Using the spin of an open shell in a 2-RDM bound: 9 electrons in 6 orbitals of the aminoxyl radical

The aminoxyl radical (H₂NO, SMILES N[O]). Its heavy atoms lie in the xy plane. Bond lengths in Å: N–O 1.28. We keep 9 electrons in 6 localized ROHF/6-31G orbitals of the doublet, and freeze the other 8. Filled in the mean field: 1 = σ(N–O), 2 = s(O), 3 = π(N–O), 4 = pz(O). Half filled: 5 = π*(N–O). Empty: 6 = σ*(N–O).

H = Σ h_pq E_pq + ½ Σ (pq|rs)(E_pq E_rs − δ_qr E_ps), where E_pq = a_p†a_q + b_p†b_q, and a and b annihilate up and down electrons. Our bounds are for this finite model, defined by these rounded integrals, with h_pq = h_qp, (pq|rs) = (qp|rs) = (rs|pq) and all others zero. Repulsion integrals under 12 were replaced by their mean field. All energies are in millihartree.
h11 = −5900, h22 = −5683, h33 = −4256, h44 = −5332, h55 = −4965, h66 = −4680, h12 = −418, h13 = 47, h15 = 71, h16 = 641, h23 = 25, h25 = 1, h26 = 145, h35 = 712, h36 = −132, h56 = −8
(11|11) = 835, (11|22) = 557, (11|33) = 569, (11|44) = 619, (11|55) = 602, (11|66) = 763, (22|22) = 859, (22|33) = 401, (22|44) = 746, (22|55) = 676, (22|66) = 580, (33|33) = 575, (33|44) = 423, (33|55) = 481, (33|66) = 561, (44|44) = 783, (44|55) = 643, (44|66) = 610, (55|55) = 663, (55|66) = 603, (66|66) = 751
(12|12) = 29, (13|13) = 51, (14|14) = 44, (15|15) = 29, (16|16) = 206, (23|23) = 25, (24|24) = 133, (25|25) = 115, (26|26) = 58, (35|35) = 133, (36|36) = 31, (45|45) = 32, (46|46) = 31, (56|56) = 34
(11|12) = 45, (11|16) = −29, (11|26) = −81, (11|35) = −37, (11|36) = 19, (22|13) = −14, (22|15) = −13, (22|16) = −176, (22|26) = 64, (22|35) = −178, (22|36) = 22, (33|13) = 12, (33|16) = 67, (33|26) = −51, (33|35) = 67, (44|12) = 37, (44|13) = −16, (44|15) = −12, (44|16) = −170, (44|35) = −150, (44|36) = 23, (55|12) = 28, (55|16) = −114, (55|26) = −16, (55|35) = −118, (55|36) = 17, (66|12) = 26, (66|16) = −25, (66|26) = −60, (66|35) = −29, (66|36) = 13
(12|16) = −31, (12|26) = −33, (12|35) = −17, (13|16) = 15, (13|25) = −31, (13|35) = 17, (13|36) = 18, (13|56) = 32, (14|24) = 44, (14|46) = −32, (15|23) = −16, (15|25) = 28, (15|36) = 18, (15|56) = −21, (16|26) = −16, (16|35) = 125, (16|36) = −15, (23|25) = −52, (24|46) = −27, (25|56) = −26, (26|35) = −18, (34|45) = −16, (35|36) = −12

How cheaply can we narrow the window on the energy E of the lowest doublet, and how much comes from its spin alone? The variational 2-RDM (two-electron reduced density matrix) lower bound, or bootstrap, is a semidefinite program. Its unknowns are the one- and two-body moments (expectation values), and it minimizes ⟨H⟩ under conditions that the true state meets. The moments that it finds, the minimizer, need not be those of any state. They can be taken real, and averaged over spin rotations and the changes of orbitals' signs that leave H unchanged. For an open shell, averaging over rotations makes the program smaller but the bound weaker. We start with the sum rules ⟨N⟩ = 9, ⟨E_pq N⟩ = 9⟨E_pq⟩ and ⟨S²⟩ = ¾, and with ⟨O†O⟩ ≥ 0 for every O that removes two electrons (the P condition), adds two (Q) or moves one (G). Our plan from the start is to take the state with Sz = S in place of the average over rotations. In the first step we compare that with some cheap conditions, and then we set a target for the gap. At each later step we try further conditions, going on to larger ones, up to a limit, if none gains much. We shortlist them by their results, and from that list keep the cheapest that meets the target, or else the cheapest that gains at least two thirds as much as the best.

For orbital 1, say, α1 = a1†a1, β1 = b1†b1, α1′ = 1 − α1, n1 = E11, m1 = 2 − n1, q1 = n1 − 1, S1 is its spin, and z1, s1 and d1 project on zero, single and double occupation. A configuration lists the number of electrons in each orbital. The upper bound comes from a trial state, here the lowest doublet eigenvector, at −27104.429. Its main configurations, with their weights rounded down, are 222210 97.1%, 121221 1.0%, 022212 0.66%, 221220 0.55%, 211221 0.19%, 112212 0.07%. Numbers are computed in floating point unless they are called proved. Proved bounds are rounded outwards. Unproved energies and gains can be off by 1 in their last digit, as we round them so that they add up. Working uses the printed numbers, an expectation value given without working uses the unrounded moments, and a 0 may be a small number rounded.

Step 1. P, Q and G give −27106.806, which leaves a gap of 2.377. We show a few of the moments, rounded, in units of 10⁻⁴. We mostly pick ones that differ a lot from the trial state's, or that a test below depends on.
moment | meaning | trial state | minimizer
d6 | σ*(N–O) doubly occupied | 89 | 114
S1·S3 | spin correlation of σ(N–O) and π(N–O) | −20 | −42
S1·S5 | spin correlation of σ(N–O) and π*(N–O) | 1 | 33
S2·S5 | spin correlation of s(O) and π*(N–O) | −5 | 1
S3·S6 | spin correlation of π(N–O) and σ*(N–O) | 18 | 31
E61² | a pair from σ(N–O) to σ*(N–O) | −1595 | −1678
E51E63 | electrons from σ(N–O) to π*(N–O) and from π(N–O) to σ*(N–O) | 486 | 290
Against the trial state, the minimizer changes the terms of H that move no electrons by +3.84. Among the others, it saves most on moving two electrons from σ(N–O) and π(N–O) to π*(N–O) and σ*(N–O) (−1.94), then a pair from σ(N–O) to σ*(N–O) (−1.71), then an electron from σ(N–O) to σ*(N–O) (−1.02).

In this step we search separately for inequalities that involve the total spin, and reserve up to two numbered tests for them, even if other kinds of test promise more. To find the other numbered tests, we scan thousands of simple inequalities and equations at the minimizer, and pick a few that it breaks, favouring short ones with a large estimated gain.

(1) Let T = S4 + S5, the spin of pz(O) and π*(N–O), and R = S − T. They must couple to spin ½, so T·S = ½(S² + T² − R²) is 0 if T² = 0, and otherwise has these ranges: T² = ¾, −¼ to ¾; T² = 2, −½ to 1. So T² − T·S ≥ 0.
⟨T·R⟩ = ⟨S1·S4 + S2·S4 + S3·S4 + S4·S6 + S1·S5 + S2·S5 + S3·S5 + S5·S6⟩ = 1 + 0 + 1 + 0 + 33 + 1 + (−1) + (−22) = 13
With T·S = T² + T·R, ⟨T² − T·S⟩ = ⟨−T·R⟩ = −13, which is impossible. The trial state gives 8.

(2) W = 3 S1·S6 − 5 S3·S6 vanishes unless σ*(N–O) has an unpaired electron. If only orbital 1 has one too, W ≥ −9/4, and if only 3 has, W ≥ −5/4. If both have, W is −½ in the quartet and −3 or 4 in the doublets. So W ≥ −3 s6.
⟨3 s6 + 3 S1·S6 − 5 S3·S6⟩ = 3(117) + 3(−79) − 5(31) = −41, which is impossible. The trial state gives 95.

(3) While π*(N–O) holds one electron, the other orbitals have spin 0 or 1, to make ½ in all. Then S5·S = ½(S² + S5² − (S − S5)²) is ¾ or −¼. So S5·S ≤ ¾ s5.
⟨S5·S⟩ = ⟨¾ s5 + S1·S5 + S2·S5 + S3·S5 + S4·S5 + S5·S6⟩ = ¾(9788) + 33 + 1 + (−1) + 0 + (−22) = 7352
⟨¾ s5 − S5·S⟩ = ¾(9788) − 7352 = −11, which is impossible. The trial state gives 8. Mixing in 11/19 ≈ 58% of the trial state would repair it, so alone it can close at most that much of the gap.

Erdahl's T1 condition is ⟨O†O + OO†⟩ ≥ 0 for any sum O of products of three annihilators. The three-body terms cancel. T2 is like T1, but for products of a creator followed by two annihilators. Braces limit O to some orbitals. Doublet or quartet limits O to that spin. We can ask that a few orbitals have a positive reduced density matrix, with only the electron numbers and spins that the other orbitals can complete. Its higher moments are new unknowns, shared with any other condition on those orbitals.
A condition's cost is its number of Lagrange multipliers: one for an equation or inequality, and r(r + 1)/2 for each spin block with r rows, which makes 2034 for P, Q and G. Its least eigenvalue is that of its matrix at the current minimizer, in the moments' units, with a row for each distinct product of operators. Its gain is the rise in the bound when we add it and solve again. A density matrix has a row for each allowed state. Higher moments are chosen to make the least eigenvalue as large as possible, even where kept conditions share them.
Instead of averaging over rotations, we can take the member |ψ⟩ of the multiplet with Sz = S. Its up and down moments are then separate unknowns, the sum rules say that N↑ − 5, N↓ − 4 and S₊ = Σ a_p†b_p annihilate it, and each block has one change in Sz instead of one spin.
To search for good orbitals for a type of condition, we estimate the gains of many choices, solve with up to three of the most promising, and list the best. Other candidates may just take the orbitals of a numbered test. In all we solve with 11 conditions, and list 8.
condition | cost | least eigenvalue | gain
(3) alone | 1 | – | 0.094
(3) for every choice of orbitals | 6 | – | 0.145
(1) for every choice of orbitals | 15 | – | 0.127
density matrix of {1,3,6} | 70 | −1.4 | 0.317
density matrix of {1,2,5,6} | 297 | −5.2 | 1.328
T1 on {1,2,3,5,6} | 875 | −20 | 0.355
quartet T2 on {1,2,3,5,6} | 1275 | −19 | 1.107
P, Q and G for Sz = S | 5772 | – | 1.672
Taking Sz = S gains most in this table, but we put a low cap on the others' cost. Adding all of T1 instead would gain 0.550 at a cost of 2695. As planned, we take Sz = S from now on, and the gap falls to 0.705. We set a target of 0.05.

Step 2. The unit is now 10⁻⁵.
moment | meaning | trial state | minimizer
s5 | π*(N–O) singly occupied | 98132 | 97997
m1n6 | holes in σ(N–O) times electrons in σ*(N–O) | 3960 | 4177
α3 − β3 | spin density of π(N–O) | 1793 | 1894
α5 − β5 | spin density of π*(N–O) | 98025 | 97881
E61E53 | electrons from σ(N–O) to σ*(N–O) and from π(N–O) to π*(N–O) | −14331 | −14841

The negative eigenvalues of the whole T1 matrix, over spin orbitals, add up to −233 in those units, with most weight on products of the orbitals 136 (24%), 166 (20%), 366 (18%) and 156 (12%). Those of T2 add up to −3454, led by 5†16 (5%), 6†16 (4%), 1†16 (4%) and 6†56 (4%).

(4) This tests the amplitude for moving two electrons from π(N–O) and π*(N–O) to σ(N–O) and σ*(N–O) with the T2 operators u = a3†b1b6, v = a5†b1b6 and w = a1†b1b5, writing (u,v) for ⟨u†v + vu†⟩.
(u,u) = ⟨β1α3′β6 + β1′α3β6′⟩ = ⟨β1′ − β1′α3′ − β1′β6 + α3′β6⟩ = 1258 − 32 − 1244 + 39 = 21
(v,v) = ⟨β1α5′β6 + β1′α5β6′⟩ = ⟨β6 + β1′α5 − β1′β6 − α5β6⟩ = 1467 + 1237 − 1244 − 1466 = −6, which is already impossible
(w,w) = ⟨α1′β1β5 + α1β1′β5′⟩ = ⟨β1′ − α1′β1′ + α1′β5 − β1′β5⟩ = 1258 − 690 + 684 − 538 = 714
(u,v) = ⟨a5†a3β1′ − a5†a3β6⟩ = 23 − 5 = 18
(u,w) = ⟨−a1†b6†b5a3⟩ = 150
(v,w) = ⟨−a1†b6†b5a5⟩ = −22
For O = 5u − 5v − w, (O,O) = 25(21) + 25(−6) + 714 − 50(18) − 10(150) + 10(−22) = −1531, which is impossible. The trial state gives 453.

(5) In a doublet, the spins of σ(N–O) and σ*(N–O) are correlated equally along every axis, since 3 S1z S6z − S1·S6 has spin 2, which can't couple ½ to ½.
⟨3 S1z S6z − S1·S6⟩ = ⟨−½ α1′α6 + ½ β1′α6 + ½ α1′β6 + a1†b6†b1a6 − ½ β1′β6⟩ = −½(1405) + ½(794) + ½(734) + 540 − ½(1244) = −20.5, which is impossible.

T2′ extends T2 by letting each of its two squares add its own single annihilators, on any of the same orbitals, to O. Three sets in braces give the orbitals for each of O's three factors. Spin-resolved P, Q and G count only the part of O|ψ⟩ whose spin equals its Sz = M ≥ 0. With O′ = [S₊, O] and O″ = [S₊, O′], its squared norm is ⟨O†O⟩ − ⟨O′†O′⟩/(2M + 2) + ⟨O″†O″⟩/(2(2M + 2)(2M + 3)). The quadrupole sum rules say that all two-body operators of spin 2 have zero expectation in a doublet.
We solve with 16 conditions, and list 11.
condition | cost | least eigenvalue | gain
(4) with any coefficients | 6 | −30 | 0.039
T1 on {1,2,3} | 92 | 97105 | 0.000
density matrix of {1,2,5} | 100 | – | 0.027
T2 on {2,4} | 116 | −0.93 | 0.000
quadrupole sum rules | 120 | – | 0.134
T2′ on {2,4} | 216 | −0.93 | 0.000
T2 on {3,5}†{6}{1,2,6} | 230 | −29 | 0.028
T2 on {1,3,5}†{1}{5,6} | 384 | −32 | 0.044
spin-resolved P | 786 | 8.8 | 0.000
spin-resolved Q | 786 | 0 | 0.000
spin-resolved G | 3294 | −35 | 0.107
We keep the quadrupole sum rules, and the gap falls to 0.571.

Step 3. The unit is now 10⁻⁴.
moment | meaning | trial state | minimizer
q5 | excess electrons in π*(N–O) | 186 | 198
s5 | π*(N–O) singly occupied | 9813 | 9802
α3 − β3 | spin density of π(N–O) | 179 | 190
α5 − β5 | spin density of π*(N–O) | 9802 | 9791
E61E53 | electrons from σ(N–O) to σ*(N–O) and from π(N–O) to π*(N–O) | −1433 | −1479

The negative eigenvalues of T1 add up to −11, led by 136 (33%), 366 (20%), 156 (20%) and 115 (8%). Those of T2 add up to −136, led by 6†16 (5%), 1†45 (4%), 6†56 (4%) and 1†16 (4%).

We solve with 13 conditions, and list 8.
condition | cost | least eigenvalue | gain
density matrix of {1,4,6} | 100 | – | 0.011
T2 on {2,4} | 116 | −0.02 | 0.000
T2′ on {2,4} | 216 | −0.02 | 0.000
T2 on {1}†{3,5}{1,2,6} | 384 | −2.0 | 0.126
T1 on {1,2,3,4} | 620 | 9707 | 0.000
spin-resolved Q | 786 | 0 | 0.000
spin-resolved P | 786 | 0.79 | 0.000
spin-resolved G | 3294 | −0.18 | 0.014
The last addition has cut the gain of spin-resolved G from 0.107 to 0.014. We keep T2 on {1}†{3,5}{1,2,6}, and the gap falls to 0.445.

Step 4. The unit is now 10⁻⁵.
moment | meaning | trial state | minimizer
s5 | π*(N–O) singly occupied | 98132 | 98018
z4 | pz(O) empty | 37 | 43
α3 − β3 | spin density of π(N–O) | 1793 | 1886
α5 − β5 | spin density of π*(N–O) | 98025 | 97906
E61E53 | electrons from σ(N–O) to σ*(N–O) and from π(N–O) to π*(N–O) | −14331 | −14687
Against the trial state, the minimizer changes the terms of H that move no electrons by +1.47. Among the others, it saves most on moving two electrons from σ(N–O) and π(N–O) to π*(N–O) and σ*(N–O) (−0.81), then a pair from σ(N–O) to σ*(N–O) (−0.53).

The negative eigenvalues of T1 add up to −149, led by 136 (29%), 366 (26%), 156 (13%) and 166 (8%). Those of T2 add up to −1600, led by 6†16 (5%), 5†16 (4%), 6†15 (4%) and 1†36 (4%).

(6) X = β3′ + β4′ − α4′ takes integer values, so X(X − 1) ≥ 0.
⟨½X(X − 1)⟩ = ⟨α4′ − β3′α4′ + β3′β4′ − α4′β4′⟩ = 43.1 − 17.4 + 15.4 − 42.8 = −1.7, which is impossible. The trial state gives 0.

We solve with 21 conditions, and list 12. From a long list like this one we also drop some at random, but never the best of all.
condition | cost | least eigenvalue | gain
(6) alone | 1 | – | 0.002
density matrix of {3,4} | 21 | – | 0.004
T2 on {4}†{4}{1,3} | 48 | −1.8 | 0.002
density matrix of {1,3,4} | 100 | – | 0.018
T2′ on {3,4} | 216 | −1.7 | 0.002
T1 on {1,2,3,6} | 620 | −1.5 | 0.000
spin-resolved P | 786 | 9.8 | 0.000
spin-resolved Q | 786 | 0 | 0.000
T2′ on {1,2,3}†{3,6}{5,6} | 1730 | −16 | 0.083
T2′ on {1,3,5} | 1896 | −3.1 | 0.002
T1 on {1,2,6}{2,3,5}{1,3,5,6} | 2272 | −52 | 0.248
spin-resolved G | 3294 | −2.6 | 0.017
We keep T1 on {1,2,6}{2,3,5}{1,3,5,6}, and the gap falls to 0.197.

Step 5.
moment | meaning | trial state | minimizer
m4 | holes in pz(O) | 74 | 126
m3m4 | holes in π(N–O) times holes in pz(O) | 6 | 56
α3 − β3 | spin density of π(N–O) | 1793 | 1820
α5 − β5 | spin density of π*(N–O) | 98025 | 97973
E64² | a pair from pz(O) to σ*(N–O) | −3709 | −4754

The negative eigenvalues of T1 add up to −93, led by 136 (36%), 366 (33%), 156 (7%) and 166 (5%). Those of T2 add up to −1277, led by 1†45 (6%), 4†13 (5%), 6†16 (4%) and 5†16 (4%).

(7) An orbital that is empty or doubly occupied acts as a spin ½ (Anderson's pseudospin), which adding a pair flips. W = ¼[(n3 − 1)(n4 − 1) + (E34² + E43²)] is a product of the pseudospins of π(N–O) and pz(O). It is ¼ or −¾ if neither is singly occupied, and otherwise 0. So W ≤ ¼(1 − s3).
⟨¼(1 − s3) − W⟩ = ⟨¼ α4′ + ¼ β4′ + ½ α3′β3′ − ¼ α3′α4′ − ¼ β3′α4′ − ¼ α3′β4′ − ¼ β3′β4′ − a4†b4†b3a3⟩ = ¼(60) + ¼(66) + ½(49) − ¼(0) − ¼(29) − ¼(1) − ¼(25) − 47 = −4.75, which is impossible. The trial state gives 4.7. So alone it can close at most 4.75/9.45 ≈ 50% of the gap.

We solve with 20 conditions, and list 12.
condition | cost | least eigenvalue | gain
(7) alone | 1 | – | 0.004
(7) for every choice of orbitals | 30 | – | 0.004
density matrix of {1,3,4} | 100 | – | 0.034
T2′ on {3,4} | 216 | −2.4 | 0.002
density matrices of all pairs | 315 | – | 0.011
T1 on {1,2,3,4} | 620 | 97179 | 0.000
spin-resolved Q | 786 | 0 | 0.000
spin-resolved P | 786 | 11 | 0.000
T2′ on {1,2,3}†{3,6}{5,6} | 1730 | −9.6 | 0.031
T1 on {1,2,3,5,6} | 2660 | −17 | 0.014
spin-resolved G | 3294 | −2.1 | 0.005
T2 on {1,2,4,6}†{3,5}{1,4,6} | 5856 | −25 | 0.084
The last addition has raised the gain of the density matrix of {1,3,4} from 0.018 to 0.034. We keep T2 on {1,2,4,6}†{3,5}{1,4,6}, and the gap falls to 0.113.

Step 6.
moment | meaning | trial state | minimizer
m4 | holes in pz(O) | 74 | 101
m4n6 | holes in pz(O) times electrons in σ*(N–O) | 148 | 195
α4 − β4 | spin density of pz(O) | 0 | 9
α5 − β5 | spin density of π*(N–O) | 98025 | 97997
E64² | a pair from pz(O) to σ*(N–O) | −3709 | −4169

The negative eigenvalues of T1 add up to −47, led by 366 (36%), 136 (22%), 156 (10%) and 115 (8%). Those of T2 add up to −585, led by 1†36 (6%), 6†15 (5%), 6†16 (4%) and 5†16 (4%).

We solve with 12 conditions, and list 9.
condition | cost | least eigenvalue | gain
density matrix of {3,4,6} | 100 | – | 0.010
density matrices of all pairs | 315 | – | 0.000
spin-resolved P | 786 | 9.9 | 0.000
spin-resolved Q | 786 | 0 | 0.000
T2 on {3,4,6} | 1422 | −0.46 | 0.000
T2 on {1,2,3,6}†{1,3}{3,5} | 1796 | −5.2 | 0.008
spin-resolved G | 3294 | −0.36 | 0.000
all of T1 | 8610 | −26 | 0.087
T2 on {1,2,3,5,6}†{3,5}{1,2,3,6} | 13470 | −27 | 0.112
We keep all of T1, and the gap falls to 0.026.

That meets the target. All three spin-resolved conditions and the quadrupole sum rules, in place of our additions, would leave 0.557. Leaving out each addition in turn would lose 0.060, 0.004, 0.000, 0.005 and 0.087. So T2 on {1,2,4,6}†{3,5}{1,4,6}, the costliest that the target can spare, could now be dropped, which would save 5856 and leave a gap of 0.031. For comparison, P, Q and G for Sz = S would leave 0.159 with all of T1 at a cost of 8610, or 0.000 with all of T2′ at a cost of 109632.

For the conditions that we kept, the Lagrange multipliers write H as a constant plus terms with nonnegative expectation values (a sum-of-squares certificate, too long to print). Rounding them and the trial state, checking in exact arithmetic and rounding the result outwards proves −27104.456 ≤ E ≤ −27104.429.
Evaluating the certificate in the trial state shows where the remaining gap is, rounded so as to add up: 0.001 in Q, 0.001 in G, 0.002 in T2 on {1}†{3,5}{1,2,6}, 0.003 in T2 on {1,2,4,6}†{3,5}{1,4,6} and 0.019 in all of T1. The other conditions have under 0.001 each.